Bound states of a network with eleven attractive vertices and one lead

The wires are AB, BC, CD, CF, DE, EG, GH, GJ, HI, IM, JK, KL, KM, LN of length 1. A half-infinite lead starts at J. A continuous ψ has the energy ∫ψ′² + Σαψ(vertex)², with α = −2 at B, C, D, E, F, H, I, J, L, M and N; α = 0 at A, G and K. Count the levels λ = −κ² below the continuum, and bound them.

Bounds on λ and κ are rounded outwards (lower ones down, upper ones up), and for the supersolution κ coth κℓ is rounded down and κ/sinh κℓ up. Percentages and factors come from the printed bounds, and are rounded up.

For given vertex values, named after the vertices, the least energy is approached with ψ linear on the wires and nearly constant on the leads:

A² + C² − F² + 3G² + 3K² − N² − 2AB − 2BC − 2CD − 2CF − 2DE − 2EG − 2GH − 2GJ − 2HI − 2IM − 2JK − 2KL − 2KM − 2LN
= (A − B)² − (B + C)² − (F + C)² + 3(C − D/3)² − (1/3)(D + 3E)² + 3(E − G/3)² − (N + L)² + (L − K)² + (8/3)(G − 3H/8 − 3J/8)² − (3/8)(H + 8I/3 + J)² + (8/3)(I + 3J/8 − 3M/8)² − (3/8)(J + 8K/3 − M)² + (14/3)(K − 3M/7)² − (6/7)M².

With seven negative squares, there are exactly seven negative levels.

Cutting every wire at its midpoint lowers all levels, and forcing ψ = 0 at a vertex's neighbours raises the lowest. Either way, each attractive vertex is left at the centre of a star, whose κ solves one equation.

vertex | cut star | pinned star
B, D, E, H, I, L, M | κ[2 tanh(κ/2)] = 2, κ ≤ 1.544 | unbound: Σ1/ℓ = 2 ≥ 2
C | κ[3 tanh(κ/2)] = 2, κ ≤ 1.223 | unbound: Σ1/ℓ = 3 ≥ 2
F, N | κ[tanh(κ/2)] = 2, κ ≤ 2.4 | κ[coth(κ)] = 2, κ ≥ 1.91
J | κ[1 + 2 tanh(κ/2)] = 2, κ ≤ 1.028 | unbound: Σ1/ℓ = 2 ≥ 2

So −5.76 ≤ λ₁ ≤ −3.64.

For given vertex values, the least energy plus κ²∫ψ² is a quadratic form. Its matrix Q has the diagonal α + κ×(leads) + Σκ coth κℓ and the off-diagonals −κ/sinh κℓ. At κ = 2.07, (κ coth κℓ, κ/sinh κℓ) is (2.136, 0.531) for ℓ = 1. Rounded down and applied to (1, 1, 1, 1, 1, 4, 1, 1, 1, 1, 1, 5, 1, 20), Q gives

A: 2.136×1 − 0.531×1 = 1.605
B: 2.272×1 − 0.531×(1 + 1) = 1.21
C: 4.408×1 − 0.531×(1 + 1 + 4) = 1.222
D: 2.272×1 − 0.531×(1 + 1) = 1.21
E: 2.272×1 − 0.531×(1 + 1) = 1.21
F: 0.136×4 − 0.531×1 = 0.013
G: 6.408×1 − 0.531×(1 + 1 + 1) = 4.815
H: 2.272×1 − 0.531×(1 + 1) = 1.21
I: 2.272×1 − 0.531×(1 + 1) = 1.21
J: 4.342×1 − 0.531×(1 + 1) = 3.28
K: 6.408×1 − 0.531×(1 + 5 + 1) = 2.691
L: 2.272×5 − 0.531×(1 + 20) = 0.209
M: 2.272×1 − 0.531×(1 + 1) = 1.21
N: 0.136×20 − 0.531×5 = 0.065

Such a positive vector with no negative row (a supersolution) makes Q positive semidefinite, so λ₁ ≥ −4.2849. In general Q has one negative pivot for each level below −κ². Take the pivots from A to N.

At κ = 2.061 they are 2.13, 2.12, 4.25, 2.19, 2.13, 0.060, 6.25, 2.21, 2.13, 4.27, 6.32, 2.21, 2.08, 0.00025, and at 2.06 the negative one is N's −0.00089, so −4.2478 ≤ λ₁ ≤ −4.2436.
At κ = 2.003 they are 2.08, 2.01, 4.08, 2.08, 2.01, 0.00017, 5.91, 2.10, 2.01, 4.10, 6.16, 2.11, 1.95, −0.067, and at 2.002 the negative ones are F's −0.00087 and N's −0.068, so −4.0121 ≤ λ₂ ≤ −4.0080.
At κ = 1.378 they are 1.57, 0.778, 1.99, 0.853, 0.485, −0.921, 3.71, 0.982, 0.569, 2.31, 4.46, 1.01, −0.0027, 2.53, and at 1.377 the negative ones are F's −0.93, M's −0.011 and N's −0.12, so −1.8989 ≤ λ₃ ≤ −1.8961.
At κ = 1.262 they are 1.48, 0.557, 1.36, 0.521, −0.195, 0.903, −0.142, 5.20, 0.848, 2.54, 4.21, 0.820, 0.019, −1.82, and at 1.261 the negative ones are E's −0.21, G's −0.32, M's −0.059 and N's −1.1, so −1.5927 ≤ λ₄ ≤ −1.5901.
At κ = 1.056 they are 1.35, 0.175, −1.96, 1.05, 0.028, −3.25, 0.888, −0.093, 8.18, 1.53, 3.58, 0.498, 0.192, −2.21, and at 1.055 the negative ones are C's −2.0, F's −4.2, H's −0.37, M's −0.041 and N's −1.4, so −1.1152 ≤ λ₅ ≤ −1.1130.
At κ = 0.664 they are 1.14, −0.471, 3.26, 0.021, −41.8, −1.10, 3.51, 0.039, −21.7, 0.724, 2.23, −0.102, 0.707, 0.024, and at 0.663 the negative ones are B's −0.47, E's −45, F's −1.1, I's −22, L's −0.10 and N's −0.0028, so −0.4409 ≤ λ₆ ≤ −0.4395.
At κ = 0.485 they are 1.08, −0.704, 2.54, −0.209, 4.58, −1.27, 3.13, −0.141, 6.70, 0.358, 0.646, −1.28, −0.211, 0.0054, and at 0.484 the negative ones are B's −0.71, D's −0.21, F's −1.3, H's −0.14, L's −1.3, M's −0.21 and N's −0.030, so −0.23523 ≤ λ₇ ≤ −0.23425.

Against those upper bounds, κ² of the deepest cut stars overstates the binding energies by at most 36%, 44%, 26%, 50%, a factor of 2.2, a factor of 5.5 and a factor of 11, and the supersolution, with κ set just above the numerical ground state's, overstates the first by at most 0.98%.

With R the inverse of the zero-energy form's matrix, changing one α by −1/Rᵥᵥ makes that form singular, and a level passes through zero.

vertex | α | Rᵥᵥ | the count becomes
A | 0 | 1/3 | 8 for α < −3
B | −2 | −2/3 | 6 for α ≥ −1/2
C | −2 | 1/3 | 8 for α < −5
D | −2 | 0 | 7 for every α
E | −2 | 1/3 | 8 for α < −5
F | −2 | −2/3 | 6 for α ≥ −1/2
G | 0 | 0 | 7 for every α
H | −2 | −7/6 | 6 for α ≥ −8/7 ≈ −1.14
I | −2 | 0 | 7 for every α
J | −2 | −7/6 | 6 for α ≥ −8/7 ≈ −1.14
K | 0 | 0 | 7 for every α
L | −2 | 1 | 8 for α < −3
M | −2 | −7/6 | 6 for α ≥ −8/7 ≈ −1.14
N | −2 | 0 | 7 for every α